Rydberg blockade on a king's graph with vacancies (14 atoms), at detuning Δ = 2

14 atoms sit on a square grid of spacing 1 (dots are empty):
  1  2  3  4
  5  6  7  8
  9 10  . 11
  . 12 13 14
A radius of 1.6 blockades 31 pairs. No such pair may be doubly excited. In units of half the Rabi frequency, H = −Σ σˣᵢ − Δk on the allowed configurations, where k counts excited atoms and Δ = 2. Bound the lowest energy E₀.

Bounds, including those on Hψ/ψ, ⟨k⟩ and the cliques' levels, are rounded outwards (lower ones down, upper ones up). Widths come from the printed bounds.

Keeping the blockade only inside the cliques {1,2,5,6}, {3,4,7,8}, {9,10,12}, {11,13,14} enlarges the space, which can only lower the energy. Each clique is then a superatom whose drive grows as √size, with lowest level −(2 + √(4 + 4×4))/2 > −3.237 and −(2 + √(4 + 4×3))/2 = −3, so E₀ ≥ −2×3.237 − 2×3 = −12.474.

Off-diagonal elements are ≤ 0, so E₀ ≥ min Hψ/ψ for any ψ > 0 (Barta). The N(k) configurations with k excitations leave at most F(k) atoms free to be excited. Take ψ = 0.81ᵏ. Then Hψ/ψ (last column) is lowest for an excited set that leaves the most free:
k | N | such a set | its free atoms | F | −k/0.81 − 2k − 0.81F ≥
0 | 1 | {} | {1…14} | 14 | −11.34
1 | 14 | {14} | {1…10,12} | 11 | −12.15
2 | 60 | {12,14} | {1…8} | 8 | −12.95
3 | 92 | {1,9,13} | {3,4,7,8} | 4 | −12.95
4 | 41 | {1,3,9,11} | {} | 0 | −12.94
So this ψ gives E₀ ≥ −12.95. From above, ψ = 1.1ᵏ weights the rows by N×1.21ᵏ ≈ 1, 16.9, 87.8, 163, 87.9. The unrounded weights give ⟨k⟩ ≥ 2.8967, so E₀ ≤ −(2 + 2/1.1)⟨k⟩ ≤ −11.06.

Now let ψ be any function of k. Barta gives E₀ ≥ −12.89 if every ratio r(k) = ψ(k+1)/ψ(k) has F(k)r(k) ≤ 12.89 − 2k − k/r(k−1). Rounding each down:
  r(0) = 12.89/14 → 0.92
  r(1) = (12.89 − 2 − 1/0.92)/11 → 0.891
  r(2) = (12.89 − 4 − 2/0.891)/8 → 0.83
  r(3) = (12.89 − 6 − 3/0.83)/4 → 0.818
and finally 12.89 − 8 − 4/0.818 ≈ 0.000024 ≥ 0. This is a tridiagonal eigenproblem with squared off-diagonals (k+1)F(k) = 14, 22, 24, 16. Rayleigh's upper bound replaces F(k) by its mean (k+1)N(k+1)/N(k), giving 14, 2²×60/14 ≈ 17.1, 3²×92/60 ≈ 13.8, 4²×41/92 ≈ 7.13.

Or each excited atom brings its own factor:
atoms | neighbours | factor | true occupation ≈
14 | 14: {11,13} | 1.02 | 0.56
1 | 1: {2,5,6} | 0.91 | 0.47
4 | 4: {3,7,8} | 0.81 | 0.37
12 | 12: {9,10,13} | 1.09 | 0.39
8 | 8: {3,4,7,11} | 0.81 | 0.17
9 | 9: {5,6,10,12} | 0.94 | 0.25
11 | 11: {7,8,13,14} | 1.02 | 0.16
13 | 13: {10,11,12,14} | 0.95 | 0.06
2 | 2: {1,3,5,6,7} | 0.9 | 0.15
3 | 3: {2,4,6,7,8} | 0.81 | 0.14
5 | 5: {1,2,6,9,10} | 0.76 | 0.09
10 | 10: {5,6,7,9,12,13} | 0.89 | 0.11
6 | 6: {1,2,3,5,7,9,10} | 0.75 | 0.04
7 | 7: {2,3,4,6,8,10,11} | 0.81 | 0.06
Of the 208 configurations, none is worse than the first of these three:
  none excited, all free: −0.91 − 0.9 − 4×0.81 − 0.76 − 0.75 − 0.94 − 0.89 − 2×1.02 − 1.09 − 0.95 ≥ −12.470
  {6,8,12,14} excited, none free: −8 − 1/0.75 − 1/0.81 − 1/1.09 − 1/1.02 ≥ −12.466
  {4,6,12,14} excited, none free: −8 − 1/0.81 − 1/0.75 − 1/1.09 − 1/1.02 ≥ −12.466
So E₀ ≥ −12.470, against −12.95 with one factor.

Barta's and Rayleigh's bounds, each optimized separately, with parameters counted after symmetry and widths relative to the 3.5144 that driving provably gains below −8:
  ψ(k), from the two tridiagonal eigenvalues (4 parameters): [−12.8871, −11.1036], 51%
  a factor per excited atom (14 parameters): [−12.4574, −11.4304], 29%
  × a function of k (17 parameters): [−12.3422, −11.4359], 26%
  × a factor per free atom (28 parameters, 0.1 s): [−11.7098, −11.5088], 5.7%
  × pair factors at distance 2 in the blockade graph (55 parameters, 0.1 s): [−11.6645, −11.5109], 4.4%
  eigenvector (all 208 configurations): [−11.5145, −11.5144]

Elsewhere ψ(k) gives [−3.02, −2.78] at Δ = −4, [−7.82, −6.49] at Δ = 0 and [−80.80, −80.35] at Δ = 20. For large Δ the ends approach −4Δ − 16/Δ and −4Δ − 7.13/Δ.